Sums of squares for the gap of a 5-state chain with a matrix-product ground state

On an infinite chain with the states |0⟩, |1⟩, |2⟩, |3⟩, |4⟩, Ω has amplitudes ⋯A(s₁)A(s₂)⋯, where
A(0) = [[2,0,2], [0,1,0], [0,0,2]]
A(1) = [[1,0,1], [0,1,0], [3,0,0]]
A(2) = [[0,1,0], [0,0,−2], [0,−1,0]]
A(3) = [[0,1,0], [−1,0,2], [0,−1,0]]
A(4) = [[3,0,−2], [0,1,0], [0,0,3]]
In H = Σhᵢ, each h projects 2 adjacent sites on the kernel of their density matrix in Ω. Bound the bulk gap Δ.

All bounds are rounded outwards (lower ones down, upper ones up). The percentage width comes from the printed bounds, as does the factor after “at least”, which is rounded down.

The entries of A(s₁)A(s₂) give the 2-site states that occur in Ω:
(1,1): 4|00⟩ + 8|01⟩ + 6|04⟩ + 2|10⟩ + 4|11⟩ + 3|14⟩ − |23⟩ − |33⟩ + 6|40⟩ − 3|41⟩ + 9|44⟩
(1,2): |20⟩ + |21⟩ + |24⟩ + |30⟩ + |31⟩ + |34⟩ + 5|42⟩ + 5|43⟩
(1,3): 8|00⟩ + 2|01⟩ + 2|04⟩ + 4|10⟩ + |11⟩ + |14⟩ − 2|22⟩ + 2|23⟩ − 2|32⟩ + 2|33⟩ + 2|40⟩ + 3|41⟩ − 12|44⟩
(2,1): −|03⟩ − |13⟩ − 6|21⟩ − 2|30⟩ + 5|31⟩ − 3|34⟩ − |43⟩
(2,2): |00⟩ + |01⟩ + |04⟩ + |10⟩ + |11⟩ + |14⟩ + 2|22⟩ + 2|23⟩ − 3|32⟩ − 3|33⟩ + |40⟩ + |41⟩ + |44⟩
(2,3): −2|02⟩ + 2|03⟩ − 2|12⟩ + 2|13⟩ − 4|20⟩ − 6|24⟩ + 2|30⟩ − |31⟩ + 8|34⟩ − 2|42⟩ + 2|43⟩
(3,1): 6|01⟩ + 6|10⟩ + 3|11⟩ + 9|14⟩ + |23⟩ + |33⟩ + 9|41⟩
(3,2): −2|02⟩ − 2|03⟩ + 3|12⟩ + 3|13⟩ − |20⟩ − |21⟩ − |24⟩ − |30⟩ − |31⟩ − |34⟩ − 3|42⟩ − 3|43⟩
(3,3): 4|00⟩ + 6|04⟩ + 6|10⟩ + 3|11⟩ − 6|14⟩ + 2|22⟩ − 2|23⟩ + 2|32⟩ − 2|33⟩ + 6|40⟩ + 9|44⟩
They span 9 of 25 dimensions. Products of length 2 span all 3×3 matrices and 3 sites have exactly 9 zero-energy states. So on any longer stretch those differ only by their end indices, and Ω is the infinite chain's only one. The range of h, split into the parts P that it does not mix, is the orthogonal complement, spanned by these vectors:
P₁: |04⟩ − |40⟩; |01⟩ − |10⟩ − |14⟩ + |41⟩; |22⟩ − |23⟩ − |32⟩ + |33⟩; |00⟩ + |01⟩ − 3|11⟩ + |14⟩ + 2|22⟩ − 3|23⟩ + 2|32⟩ − 3|33⟩ − |44⟩; |00⟩ − 2|04⟩ + 5|11⟩ − 3|23⟩ + |32⟩ − 3|33⟩ − 2|40⟩ − |41⟩ − |44⟩; 2|00⟩ + 2|01⟩ − 2|04⟩ + 2|10⟩ − |11⟩ − |14⟩ + 3|22⟩ + 4|23⟩ + 2|32⟩ + 2|33⟩ − 3|40⟩ − 2|41⟩ + |44⟩; 3|00⟩ − 3|01⟩ − |10⟩ − |11⟩ + |14⟩ − 5|22⟩ − |23⟩ − 4|32⟩ + |33⟩ − |40⟩ + 2|41⟩ + 3|44⟩; 3|01⟩ − 3|04⟩ + 4|10⟩ + |11⟩ − 3|14⟩ − 3|22⟩ − 3|32⟩ − 4|40⟩ − 2|41⟩ + |44⟩
P₂: |02⟩ − |03⟩ − |12⟩ + |13⟩; |02⟩ − |03⟩ − |42⟩ + |43⟩; |12⟩ − |13⟩ − |20⟩ + |24⟩ − |30⟩ + |34⟩; |12⟩ − |13⟩ − |24⟩ + |30⟩ + |42⟩ − |43⟩; |02⟩ + |03⟩ + |12⟩ + |13⟩ + |20⟩ + |21⟩ + 2|31⟩ + |34⟩ − |43⟩; |03⟩ − 2|20⟩ + |21⟩ − |24⟩ − |30⟩ − 2|34⟩ + |43⟩; 2|02⟩ + 2|03⟩ + 2|12⟩ − |20⟩ − 2|21⟩ − 2|31⟩ + |42⟩; |02⟩ + |12⟩ − |13⟩ + 2|20⟩ − |21⟩ − 2|24⟩ − 3|30⟩ − 2|31⟩ + |34⟩ + |42⟩

The transfer map E(X) = ΣA(s)XA(s)ᵀ is [[14,−1,2,−1,9], [3,13,−2,3,−2], [1,−2,3,−2,8], [3,3,−2,13,−2], [9,0,2,0,13]] on X₁₁,X₁₃,X₂₂,X₃₁,X₃₃ and [[6,−1,0,1], [−1,6,1,0], [1,3,5,0], [3,1,0,5]] on X₁₂,X₂₁,X₂₃,X₃₂. From (x − 3)(x − 7)(x − 10)(x² − 12x + 33)(x⁴ − 46x³ + 642x² − 2751x + 2618) = 0 its top eigenvalue is λ = 23.33, with left eigenvector L = [[1,0,−0.2050], [0,0.2514,0], [−0.2050,0,1.145]] and right R = [[1,0,0.03582], [0,0.4168,0], [0.03582,0,0.9520]]. The next in modulus is 16.06, so the correlation length is 2.68.

One site has density matrix [[0.215,0.053,0,0,0.166], [0.053,0.219,0,0,−0.016], [0,0,0.040,0.002,0], [0,0,0.002,0.044,0], [0.166,−0.016,0,0,0.482]]. A single mode Σₓe^(ikx)(Oₓ − ⟨O⟩)Ω is orthogonal to Ω, so Δ is at most its energy f/S, where f and S are the Fourier sums over all x of ⟨O₀†HOₓ⟩ and of the connected Cₓ = ⟨O₀†Oₓ⟩. Cₓ and S come from unrounded values. The 9 best distinct bounds from the |s⟩⟨t|, with k the best multiple of π/2 or π/3 for each O:
O | ⟨O⟩ | C₀, C₁, C₂ | f | k | S | Δ ≤
|0⟩⟨0| | 0.215 | 0.169, 0.0246, 0.0233 | 0.1887 − 0.02864 cos k | 0 | 0.3795 | 0.422
|0⟩⟨1| | 0.0534 | 0.217, 0.0413, 0.0303 | 0.250 − 0.0607 cos k | 0 | 0.493 | 0.384
|1⟩⟨0| | 0.0534 | 0.212, 0.0413, 0.0303 | 0.2533 − 0.03953 cos k | 0 | 0.4887 | 0.438
|1⟩⟨4| | −0.0158 | 0.481, 0.0738, 0.0460 | 0.553 − 0.0432 cos k | 0 | 0.908 | 0.562
|3⟩⟨4| | 0 | 0.482, 0.00729, 0.00331 | 0.51908 − 0.11124 cos k | 0 | 0.50542 | 0.807
|4⟩⟨0| | 0.166 | 0.188, 0.0356, 0.0161 | 0.2020 − 0.01800 cos k | 0 | 0.3165 | 0.582
|4⟩⟨1| | −0.0158 | 0.219, 0.0738, 0.0460 | 0.194 − 0.00268 cos k | 0 | 0.646 | 0.297
|4⟩⟨3| | 0 | 0.0440, 0.00729, 0.00331 | 0.0464 − 0.000686 cos k | 0 | 0.0677 | 0.676
|4⟩⟨4| | 0.482 | 0.250, 0.0542, 0.0275 | 0.256 + 0.00941 cos k | 0 | 0.526 | 0.505
Optimizing a plane wave of one tensor B that replaces the A's on 1, 2, 3 sites (36, 180, 900 parameters, 9 s) gives Δ ≤ 0.0451, 0.0437, 0.0434 at k = 0.

Lower bounds. Let εₘ be the least nonzero level of m consecutive terms with open ends. Terms more than 1 apart commute, so their products are ≥ 0, and ‖h‖ ≤ 1. Squaring the block and adding its translates, as Knabe did, then gives Δ ≥ (mεₘ − 1)/(m − 1), which no length below makes positive. More flexibly, a semidefinite program makes Σᵢⱼhᵢhⱼ/(m − |i − j|) − γΣhᵢ/m + Y⊗1 − 1⊗Y ≥ 0 on the block, where Y acts on the excited states of m − 1 terms, within each class of strings that they connect. Over all translates Y cancels and only distant products are missing, so H² ≥ γH and Δ ≥ γ.
m | largest matrix | εₘ ≥ | unknowns in Y | γ | seconds
2 | 63 | 0.2178 | 72 | fails (≈ −0.19) | 0.1
3 | 313 | 0.1470 | 3422 | 0.0151 | 20

What mattered at m = 3. Each version of that inequality is limited by a worst block state (uncertified), whose products at distance 0, 1, … add up to about the best γ, in units of its energy. With Y = 0 it has 33, 51, 16% of its energy on successive terms, whereas Y forces equal shares.
version | % of its energy in the leading parts of h | products by distance | γ
Y = 0 | P₁: 54, P₂: 46 | 1.000, −1.287, 0.029 | none
no products beyond distance 1 | P₁: 94, P₂: 6 | 1.000, −1.110 | none
full | P₁: 95, P₂: 5 | 1.0000, −1.0102, 0.0254 | 0.0151
The best trial state puts 94, 6% of its energy in P₁, P₂.

So 0.0151 ≤ Δ ≤ 0.0434, a width of 65% of the upper bound. The level ε₃ exceeds Δ by a factor of at least 3.3. A ring of 6 sites has gap 0.0383 (uncertified).